When does the tail 1/r⁴ + 4/r⁶ outside a hard core first bind in the s wave? Pointwise and averaged bounds

Take H = −∇² − g v(r) (ħ = 1, mass ½) in the continuum in three dimensions, with v(r) = 1/r⁴ + 4/r⁶ outside a hard core at r = 1, where the wavefunction vanishes. Bound states with ℓ = 0 appear at g = g₁, g₂, …. Write the radial function at zero energy as f/r, and bound g₁ by iterating from f₀ = 1 − 1/r. Compare the start 1 − 1/r⁴, and the case of ℓ = 1.

Bounds are rounded outwards (lower ones down, upper ones up), and Temple's parameter ρ is rounded down. Errors and gaps come from the printed numbers.

Let h = Gf be the bounded solution of −h″ = v f with h(1) = 0. G has a positive kernel and eigenvalues 1/gⱼ, so g₁ lies between the extremes of f/Gf for any positive f (Collatz–Wielandt). Put fₙ₊₁ = Gfₙ.

v f₀ = 1/r⁴ − 1/r⁵ + 4/r⁶ − 4/r⁷
f₁ = 3/20 − 1/(6r²) + 1/(12r³) − 1/(5r⁴) + 2/(15r⁵)
f₀/f₁ has an interior minimum just above 4.18 at r ≈ 1.3, and has its maximum 1/(3/20) = 20/3 ≈ 6.6667 at r = ∞.
v f₁ = 3/(20r⁴) + 13/(30r⁶) + 1/(12r⁷) − 13/(15r⁸) + 7/(15r⁹) − 4/(5r¹⁰) + 8/(15r¹¹)
f₂ = 151/4725 − 1/(40r²) − 13/(600r⁴) − 1/(360r⁵) + 13/(630r⁶) − 1/(120r⁷) + 1/(90r⁸) − 4/(675r⁹)
f₁/f₂ has an interior minimum just above 4.372 at r ≈ 1.1, and has its maximum (3/20)/(151/4725) = 2835/604 ≈ 4.6937 at r = ∞.
v f₂ = 151/(4725r⁴) + 3887/(37800r⁶) − 73/(600r⁸) − 1/(360r⁹) − 104/(1575r¹⁰) − 7/(360r¹¹) + 59/(630r¹²) − 53/(1350r¹³) + 2/(45r¹⁴) − 16/(675r¹⁵)
f₃ = 4603351/648648000 − 151/(28350r²) − 3887/(756000r⁴) + 73/(25200r⁶) + 1/(20160r⁷) + 13/(14175r⁸) + 7/(32400r⁹) − 59/(69300r¹⁰) + 53/(178200r¹¹) − 1/(3510r¹²) + 8/(61425r¹³)
f₂/f₃ has its minimum, from the slopes, (26/525)/(7249939/648648000) = 32123520/7249939 ≈ 4.4309 at r = 1, and has its maximum (151/4725)/(4603351/648648000) = 20729280/4603351 ≈ 4.5031 at r = ∞. Then f₄ is found in the same way, but not written out.

G is symmetric, so aᵢ₊ⱼ = ∫₁^∞ v fᵢ fⱼ dr depends only on i + j, and each aₖ/aₖ₊₁ is a Rayleigh quotient above g₁.
a₀ = 1/3 − 1/2 + 1 − 4/3 + 4/7 = 1/14 ≈ 0.07142857
a₁ = 1/20 − 3/80 + 13/150 − 7/120 − 19/140 + 1/6 − 19/135 + 2/15 − 8/165 = 13217/831600 ≈ 0.01589346, a₀/a₁ = 59400/13217 ≈ 4.494212
a₂ = 1154047/324324000 ≈ 0.003558315, a₁/a₂ = 5154630/1154047 ≈ 4.466569
a₃ ≈ 0.00079764183, a₂/a₃ ≈ 4.461044
a₄ ≈ 0.00017885096, a₃/a₄ ≈ 4.459813

Temple's inequality needs a number ρ ≤ g₂. Here Tr G = ∫₁^∞ r v (1 − 1/r) dr = 11/30 ≈ 0.36667, so g₁ ≤ a₁/a₂ ≤ 4.467 gives g₂ ≥ 1/(11/30 − 1/4.467) ≥ 7. With ρ = 7, g₁ ≥ (ρaₖ₊₁ − aₖ)/(ρaₖ₊₂ − aₖ₊₁) if the numerator is positive, and k = 0 gives about 0.0398256/0.00901475. The row for fₙ gives the extremes of fₙ₋₁/fₙ, and then Temple's lower and Rayleigh's upper bound from the unrounded moments up to a₂ₙ, each pair with its relative gap.

iterate | least ratio | greatest | gap/g₁ | Temple | Rayleigh | gap/g₁
f₁ | 4.18 | 6.67 | 56% | 4.417 | 4.4666 | 1.1%
f₂ | 4.372 | 4.70 | 7.4% | 4.4576 | 4.45982 | 0.050%
f₃ | 4.430 | 4.504 | 1.7% | 4.459332 | 4.459455 | 0.0028%
f₄ | 4.4515 | 4.4690 | 0.39% | 4.4594260 | 4.4594334 | 0.00017%

A validated node count gives 4.45943202 < g₁ < 4.45943203, and g₂ ≈ 18.16. Measured from the middle of that interval, the last step divided the least ratio's error by 3.7 and Rayleigh's by 17. Knowing g₂ ≥ 18.1 would raise Temple's bound at f₂ to 4.459410, and cut its error from 0.041% to 0.00049%.

Starting instead from f₀ = 1 − 1/r⁴:
v f₀ = 1/r⁴ + 4/r⁶ − 1/r⁸ − 4/r¹⁰
f₁ = 181/630 − 1/(6r²) − 1/(5r⁴) + 1/(42r⁶) + 1/(18r⁸)
f₀/f₁ has its minimum 1/(181/630) = 630/181 ≈ 3.4807 at r = ∞, and has its maximum, from the slopes, 4/(172/315) = 315/43 ≈ 7.3256 at r = 1. Indeed f₀ − (630/181)f₁ = 5z²(1 − z²)(21 + 10z² + 7z⁴)/181 ≥ 0, with z = 1/r.
v f₁ = 181/(630r⁴) + 619/(630r⁶) − 13/(15r⁸) − 163/(210r¹⁰) + 19/(126r¹²) + 2/(9r¹⁴)
f₂ = 739357/10810800 − 181/(3780r²) − 619/(12600r⁴) + 13/(630r⁶) + 163/(15120r⁸) − 19/(13860r¹⁰) − 1/(702r¹²)
f₁/f₂ has its minimum (181/630)/(739357/10810800) = 3105960/739357 ≈ 4.2009 at r = ∞, and has its maximum, from the slopes, (172/315)/(25456/225225) = 715/148 ≈ 4.8311 at r = 1. Indeed f₁ − (3105960/739357)f₂ = z²(1 − z²)(3212795 + 3806891z² − 2050534z⁴ − 1093964z⁶ − 557480z⁸)/93158982 ≥ 0, with z = 1/r.
a₀ = 1/3 + 4/5 − 2/7 − 8/9 + 1/11 + 4/13 = 16096/45045 ≈ 0.3573316
a₁ ≈ 0.0781806263, a₀/a₁ = 5387130/1178651 ≈ 4.570590
a₂ ≈ 0.0174296523, a₁/a₂ ≈ 4.485495
So a₁/a₂ gives g₁ ≤ 4.486, an error of 0.60% instead of 0.16%, and f₁/f₂ lies between 4.20 and 4.84, a gap of 14% instead of 7.4%.

For ℓ = 1, the radial function is f/r², −h″ + 2h′/r = v f with h(1) = 0, and aᵢ₊ⱼ = ∫₁^∞ v fᵢ fⱼ dr/r². From f₀ = 1 − 1/r:
v f₀ = 1/r⁴ − 1/r⁵ + 4/r⁶ − 4/r⁷
f₁ = 11/126 − 1/(10r²) + 1/(18r³) − 1/(7r⁴) + 1/(10r⁵)
f₀/f₁ has an interior minimum just above 7.52 at r ≈ 1.5, and has its maximum 1/(11/126) = 126/11 ≈ 11.455 at r = ∞.
v f₁ = 11/(126r⁴) + 157/(630r⁶) + 1/(18r⁷) − 19/(35r⁸) + 29/(90r⁹) − 4/(7r¹⁰) + 2/(5r¹¹)
f₂ = 20917/1940400 − 11/(1260r²) − 157/(17640r⁴) − 1/(720r⁵) + 19/(1890r⁶) − 29/(6300r⁷) + 1/(154r⁸) − 1/(270r⁹)
f₁/f₂ has an interior minimum just above 7.725 at r ≈ 1.4, and has its maximum (11/126)/(20917/1940400) = 169400/20917 ≈ 8.0987 at r = ∞.
a₀ = 1/5 − 1/3 + 5/7 − 1 + 4/9 = 8/315 ≈ 0.02539683
a₁ = 74111/22702680 ≈ 0.003264416, a₀/a₁ = 576576/74111 ≈ 7.779898
a₂ ≈ 0.00042028414, a₁/a₂ ≈ 7.767165
a₃ ≈ 0.000054123440, a₂/a₃ ≈ 7.765289
a₄ ≈ 6.9701830×10⁻⁶, a₃/a₄ ≈ 7.764996
Tr G² = 13639/727650 ≈ 0.018744 and g₁ ≤ a₁/a₂ ≤ 7.768 allow ρ = 21.4. Temple's quotient at f₂ is about 0.000737957/0.0000950385, so the moments give 7.76482 ≤ g₁ ≤ 7.764996, while f₁/f₂ lies between 7.725 and 8.10. These gaps are 0.0023% and 4.8% of the node count's g₁ ≈ 7.7649.